Temple and Lehmann bounds for the exponential-cosine screened Coulomb potential in the s wave

In the continuum in three dimensions, H = −½∇² + V(r) in atomic units, with V(r) = −e^(−0.02r) cos(0.02r)/r. Bound the lowest level E with ℓ = 0, using N-term polynomials in r times r e^(−r) or in r² times r e^(−0.3r²) as reduced radial functions. Errors are relative to the binding energy.

Bounds are rounded outwards (lower ones down, upper ones up). Errors and the gap come from the printed numbers; errors marked "under" are worst cases, rounded up.

Temple's bound, E ≥ ⟨H⟩ − σ²/(ρ − ⟨H⟩) with σ² = ⟨H²⟩ − ⟨H⟩², follows from (H − E)(H − ρ) ≥ 0. It needs a ρ above ⟨H⟩ and no higher than the rest of this sector's spectrum. Interval arithmetic shows V ≥ −1/r. That Coulomb potential, a constant plus ½[−b/r] with b = 2, adds ½[−b²/(2n + 2)²] to that constant for n nodes. It therefore has its second level at ½[−(2/4)²] ≈ −0.1250, so take ρ = −0.125. For reference, node counting gives −0.480007803 < E < −0.480007802. The tables give the N-term Ritz upper bound, that state's variance and Temple bound, and Lehmann's lower bound. Brackets give errors from the middle of the node count's interval.

For u = r e^(−r), Hu/u = 1/r − 0.5 − cos(0.02r)e^(−0.02r)/r. ⟨1/r⟩ = 1 and ⟨cos(0.02r)e^(−0.02r)/r⟩ = 25500000/26020201 ≈ 0.980007802399, so ⟨H⟩ ≈ −0.480007802399. The square is 1/r² − 1/r + 0.25 − 2 cos(0.02r)e^(−0.02r)/r² + cos(0.02r)e^(−0.02r)/r + cos²(0.02r)e^(−0.04r)/r², so ⟨H²⟩ ≈ 2.0000000 − 1.0000000 + 0.2500000 − 3.9600078 + 0.9800078 + 1.9604075 ≈ 0.2304075 and σ² ≈ 8.832×10⁻¹¹, from unrounded values. Temple subtracts (8.832×10⁻¹¹)/0.3550 ≈ 2.488×10⁻¹⁰.
With u normalized and ru added, the matrices of 1, H and H² are S ≈ [[1, 1.5], [1.5, 3]], H ≈ [[−0.480008, −0.720019], [−0.720019, −0.940058]] and G ≈ [[0.230407, 0.345615], [0.345615, 1.21123]]. From the unrounded entries, Ritz's equation is λ² + 0.2933641541λ − 0.08959040752 ≈ 0. Lehmann's bound, the best Temple bound in the span, is the root below ρ of det(G − ρH − λ(H − ρS)), here λ² − 2.5589454047λ − 1.4587212514 ≈ 0.
N | Ritz | its σ² | its Temple bound | Lehmann
1 | −0.48000780239 (under 2×10⁻⁷%) | 8.83×10⁻¹¹ | −0.4800078027 (under 2×10⁻⁷%) | −0.4800078027 (under 2×10⁻⁷%)
2 | −0.4800078025 (under 2×10⁻⁷%) | 2.06×10⁻¹⁰ | −0.4800078031 (under 3×10⁻⁷%) | −0.4800078027 (under 2×10⁻⁷%)
3 | −0.4800078026 (under 2×10⁻⁷%) | 2.72×10⁻¹¹ | −0.4800078027 (under 2×10⁻⁷%) | −0.4800078027 (under 2×10⁻⁷%)
At N = 3, the Ritz state's innermost 1% of probability carries 78% of σ², and its outermost 1% carries 4%.

For u = r e^(−0.3r²), Hu/u = 0.9 − 0.18r² − cos(0.02r)e^(−0.02r)/r. ⟨r²⟩ = 5/2 = 2.5 and ⟨cos(0.02r)e^(−0.02r)/r⟩ ≈ 0.854045, so ⟨H⟩ ≈ −0.404045. The square is 0.81 − 0.324r² + 0.0324r⁴ − 1.8 cos(0.02r)e^(−0.02r)/r + 0.36r cos(0.02r)e^(−0.02r) + cos²(0.02r)e^(−0.04r)/r², so ⟨H²⟩ ≈ 0.81000 − 0.81000 + 0.33750 − 1.53728 + 0.50643 + 1.16545 ≈ 0.4721 and σ² ≈ 0.3088. Temple subtracts 0.3088/0.2790 ≈ 1.107.
Adding r²u gives S ≈ [[1, 2.5], [2.5, 10.4167]], H ≈ [[−0.404045, −1.03176], [−1.03176, −1.2101]] and G ≈ [[0.472097, 0.6765], [0.6765, 3.04964]]. From the unrounded entries, Ritz's equation is λ² + 0.0624260λ − 0.138142 ≈ 0. Lehmann's is λ² + 0.0324735λ − 1.69824 ≈ 0.
N | Ritz | its σ² | its Temple bound | Lehmann
1 | −0.404 (16%) | 0.309 | −1.52 (217%) | −1.52 (217%)
2 | −0.404 (16%) | 0.302 | −1.49 (210%) | −1.320 (175%)
3 | −0.4482 (6.6%) | 0.283 | −1.324 (176%) | −1.011 (111%)
4 | −0.4497 (6.3%) | 0.2936 | −1.354 (182%) | −0.966 (101%)
6 | −0.46187 (3.8%) | 0.2904 | −1.324 (176%) | −0.841 (75%)
8 | −0.467 (2.7%) | 0.2848 | −1.300 (171%) | −0.770 (60%)
At N = 8 (2.3 s), the Ritz state's innermost 1% of probability carries 82% of σ², and its outermost 1% carries 1%.

With ρ = −0.125, the tables give at best −0.4800078027 ≤ E ≤ −0.4800078026, a gap of 2.1×10⁻⁸%.